Two coupled potential curves

(a) A particle on the line with two internal states has H = −d²/dx² + [[V₁, C], [C, V₂]] (ħ²/2m = 1), with V₁ = x² + 4x, V₂ = 4x² − 2x + 2 and C = 5x. Enclose its lowest energy E₀.
(b) As in (a), with V₂ = 4x² − 6x + 2.

Bounds are rounded outwards (lower ones down, upper ones up). Gaps and percentages come from the rounded numbers as printed.

(a) Each channel obeys −d²/dx² ≥ W′ − W² with a W of its own. So with Uᵢ = Vᵢ + Wᵢ′ − Wᵢ², H ≥ E if U₁ > E and (U₁ − E)(U₂ − E) ≥ C² everywhere.

Take W₁ = W₂ = 3x/4 + 7/4, and E = −57/8. Then
  U₁ − E = 7x²/16 + 11x/8 + 77/16 = (7/16)(x + 11/7)² + 209/56
  U₂ − E = 55x²/16 − 37x/8 + 109/16
  (U₁ − E)(U₂ − E) − C² = 385x⁴/256 + 173x³/64 − 1515x²/128 − 825x/64 + 8393/256 = (385/256)(x² + 346x/385 − 9/2)² + (279/4928)(x − 77/12)² + 42179x²/98560
so E₀ ≥ −57/8 = −7.125.

Take W₁ = 3x/4 + 2 and W₂ = x/2 + 1, and E = −71/10. Then
  U₁ − E = 7x²/16 + x + 77/20 = (7/16)(x + 8/7)² + 459/140
  U₂ − E = 15x²/4 − 3x + 43/5
  (U₁ − E)(U₂ − E) − C² = 105x⁴/64 + 39x³/16 − 49x²/5 − 59x/20 + 3311/100 = (105/64)(x² + 26x/35 − 4)² + (578/343)(x + 343/170)² + 4031x²/5488
so E₀ ≥ −71/10 = −7.1.

Upper bound. Put exp(−a(x − bᵢ)²/2) in channel i, with overlap exp(−a(b₁ − b₂)²/4). For a = 1, b₁ = −13/5 and b₂ = −12/5, the channels' energies are 1/2 + 1/2 − 91/25 = −66/25 and 1/2 + 2 + 746/25 = 1617/50, and their coupling is −25e^(−1/100)/2. So E₀ ≤ 297/20 − √((1749/100)² + 625e^(−1/50)/4) < −6.575.

So −7.100 ≤ E₀ ≤ −6.575, a gap of 48% of the height above the lower adiabatic curve's minimum (1.09). Numerically (uncertified) E₀ ≈ −6.5937. On the same scale the lower bounds −7.125 and −7.100 miss it by 49% and 46%, and the upper by 1.7%.

(b) Take W₁ = W₂ = x/2 + 1, and E = −20/3. Then
  U₁ − E = 3x²/4 + 3x + 37/6 = (3/4)(x + 2)² + 19/6
  U₂ − E = 15x²/4 − 7x + 49/6
  (U₁ − E)(U₂ − E) − C² = 45x⁴/16 + 6x³ − 67x²/4 − 56x/3 + 1813/36 = (45/16)(x² + 16x/15 − 18/5)² + (3/10)(x + 44/9)² + 182/27
so E₀ ≥ −20/3 > −6.67.

Take W₁ = 2x/3 + 5/3 and W₂ = 0, and E = −32/5. Then
  U₁ − E = 5x²/9 + 16x/9 + 193/45 = (5/9)(x + 8/5)² + 43/15
  U₂ − E = 4x² − 6x + 42/5
  (U₁ − E)(U₂ − E) − C² = 20x⁴/9 + 34x³/9 − 623x²/45 − 54x/5 + 2702/75 = (20/9)(x² + 17x/20 − 18/5)² + (11/20)(x + 28/11)² + 3022/825
so E₀ ≥ −32/5 = −6.4.

For a = 1, b₁ = −12/5 and b₂ = −11/5, the channels' energies are 1/2 + 1/2 − 96/25 = −71/25 and 1/2 + 2 + 864/25 = 1853/50, and their coupling is −23e^(−1/100)/2. So E₀ ≤ 1711/100 − √((399/20)² + 529e^(−1/50)/4) < −5.86.

So −6.40 ≤ E₀ ≤ −5.86, a gap of 50% of the height above the lower adiabatic curve's minimum (1.07). Numerically (uncertified) E₀ ≈ −5.878. On the same scale the lower bounds −6.67 and −6.40 miss it by 74% and 49%, and the upper by 1.7%.